Error bounds on the dipole moment μ_z of triplet m-quinomethane

m-Quinomethane, C₇H₆O, is the planar ring C(O)–CH–C(CH₂)–CH–CH–CH, numbered 1 to 6 in that order, with O7 on C1 and C8 on C3. The ring atoms lie on a circle in the yz plane, with z pointing from its centre to C1 and numbers increasing from +z towards +y, and outside bonds are radial (120° angles within substituents). It has C1–C2 = 1.45, C2–C3 = 1.42, C3–C4 = 1.44, C4–C5 = 1.40, C5–C6 = 1.39, C6–C1 = 1.46, C1–O7 = 1.25, C3–C8 = 1.41 and C–H = 1.09 Å. Ĥ is the Coulomb Hamiltonian of 8 π electrons (48 more are frozen) in 8 orbitals: π₁² π₂² π₃² π₄¹ π₅¹ of Hartree–Fock (ROHF) in cc-pVDZ, and the 3 virtual π combinations closest to the STO-3G space. Its rounded integrals define a finite-basis problem, not the continuum one. Energies are in mEh, with totals counted from E(ROHF) = −343.374 Eh. The spin-averaged Fock levels are π₁ −548 (30% on C1), π₂ −461 (29% on O7), π₃ −386 (32% on C5), π₄ −162 (34% on C2), π₅ −119 (67% on C8), π₆ 244 (37% on C5), π₇ 281 (29% on C3) and π₈ 448. Percentages are uncertified weights of orbitals on atoms and, below, of vectors in excitations i → a of the ROHF determinant (only the largest are listed).

ψ is the lowest of 2352 ³A′ states (in Cs), and A is the dipole moment μ_z, Σqz over all charges q, about the centre of nuclear charge (in D). Operators are projected on these states. Atomic orbitals are the valence STO-3G functions, projected on the active orbitals and Löwdin-orthogonalized. Enclose ⟨A⟩ in ψ from the means E, a and standard deviations σ, Δ of Ĥ, A in trial states φ: configuration interaction with at most a given number of unpaired electrons, the seniority. A sharp floor under the second level may be used. Bounds are rounded outwards. Widths are taken from the printed bounds; other table entries, intermediate steps and diagnostics use unrounded values.

As an exception, ratios quoted in the text come from the printed numbers. Bounds on sin θ and the margin after ± are rounded up, and the worst-case cos θ down.

The one-electron matrix of A has the rounded eigenvalues −12.08, −6.23, −2.64, −2.56, 4.03, 4.13, 7.49, 7.68, and the frozen electrons add −0.29. Filling the unrounded ones from either end with 5 up spins and 3 down spins gives A₋ = −40.8 ≤ A ≤ A₊ = 39.8. Shell by shell, ROHF gives −0.295 (frozen electrons) − 2×4.338 (π₁) − 2×0.936 (π₂) + 2×1.332 (π₃) − 2.002 (π₄) + 5.857 (π₅) ≈ −4.3. The determinant's Δ² = 5.20² (π₂ → π₄) + 3.73² (π₄ → π₇) + 2×2.43² (π₃ → π₆) + 2.73² (π₃ → π₅) + 2.27² (π₄ → π₆) + 2.26² (π₅ → π₆) + … ≈ 8.82², and its σ² = 254² is 9.2% π₂ → π₇, 5.6% π₃² → π₆² and 5.1% π₃ → π₆. The second ³A′ level (58% π₃ → π₄), rounded down, is β = 30. A verified Cholesky factorization of Ĥ − β plus a rank-one term proves that only ψ lies below it (this step needs the whole matrix, and is not timed below).

Write ψ = φ cos θ + χ sin θ, with χ ⊥ φ. Any admixture of levels above β adds to the spread of φ's energy, so (Temple, Eckart) tan θ ≤ σ/(β − E), which for seniority 6 is 37.97/(30 + 95.6): at worst, sin θ = 0.2894 and cos θ = 0.9572. If B ⪰ 0 has mean b in φ, Cauchy–Schwarz gives ⟨B⟩ ≥ ⟨ψ|B|φ⟩²/b ≥ (b cos θ − Δ sin θ)²/b for a positive bracket (Weinhold). Here a = −3.10 and Δ = 6.770. For B = A + 40.8 the bracket is 37.70×0.9572 − 6.770×0.2894 = 34.13, so ⟨A⟩ ≥ −40.8 + 34.13²/37.70 ≈ −10.0. For B = 39.8 − A the bracket is 42.90×0.9572 − 6.770×0.2894 = 39.10, so ⟨A⟩ ≤ 39.8 − 39.10²/42.90 ≈ 4.2. Without Δ, the bound a ± (A₊ − A₋) sin θ = −3.10 ± 23.4 is 3.3 times as wide.

The same steps for each trial state, with the milliseconds taken to find it, give:
φ | dimension | ms | E | σ | a | Δ | sin θ ≤ | lower | upper
ROHF | 1 | <0.1 | 0.0 | 254 | −4.33 | 8.82 | 0.994 | A₋ | A₊
seniority 2 | 560 | 32 | −20.7 | 231 | −4.24 | 8.52 | 0.977 | A₋ | A₊
seniority 4 | 1820 | 930 | −75.2 | 157 | −3.31 | 7.10 | 0.831 | −34.9 | 32.2
seniority 6 | 2324 | 3100 | −95.6 | 38.0 | −3.10 | 6.77 | 0.290 | −10.0 | 4.2

Every interval contains the ROHF value, −4.33, so the direction of the correlation shift is not decided. The sign of ⟨A⟩ is left open. The width at seniority 6 is 11 times 1.25, the distance from ROHF's −4.33 to the uncertified true −3.08.

Diagonalization (uncertified) gives E₀ = −96.43 and ⟨A⟩ = −3.078, and locates the slack. For some of the trial states, the table compares the bound on sin θ that an exact E₀ would allow with the true value, and then shows what the error χ is made of and how much it changes ⟨A⟩:
φ | E − E₀ | Eckart's √((E − E₀)/(β − E₀)) | true sin θ | χ | cosine of χ and (A − a)φ | linear term, sin 2θ ⟨χ, Aφ⟩ | ⟨A⟩ − a
seniority 6 | 0.82 | 0.081 | 0.023 | 92% triples | 0.053 | 0.017 | 0.017

At seniority 6, the bound on sin θ is 13 times the truth: it allows for an error only 126 above E₀, while the root-mean-square excitation is 1640. For seniority 6, (A − a)φ is 85% singles and χ mainly triples, and taking the two as parallel overstates the linear term 19-fold.

With seniority 6's sin θ ≤ 0.290, other observables are bounded too:
observable | range | ROHF | a | Δ | lower | upper
π population of C2, the number of electrons in its atomic orbital | [0, 2] | 0.94 | 0.96 | 0.524 | 0.60 | 1.32
spin population of C8, n↑ − n↓ on that atom for the largest S_z | [−1, 1] | 0.7 | 0.69 | 0.528 | 0.26 | 0.94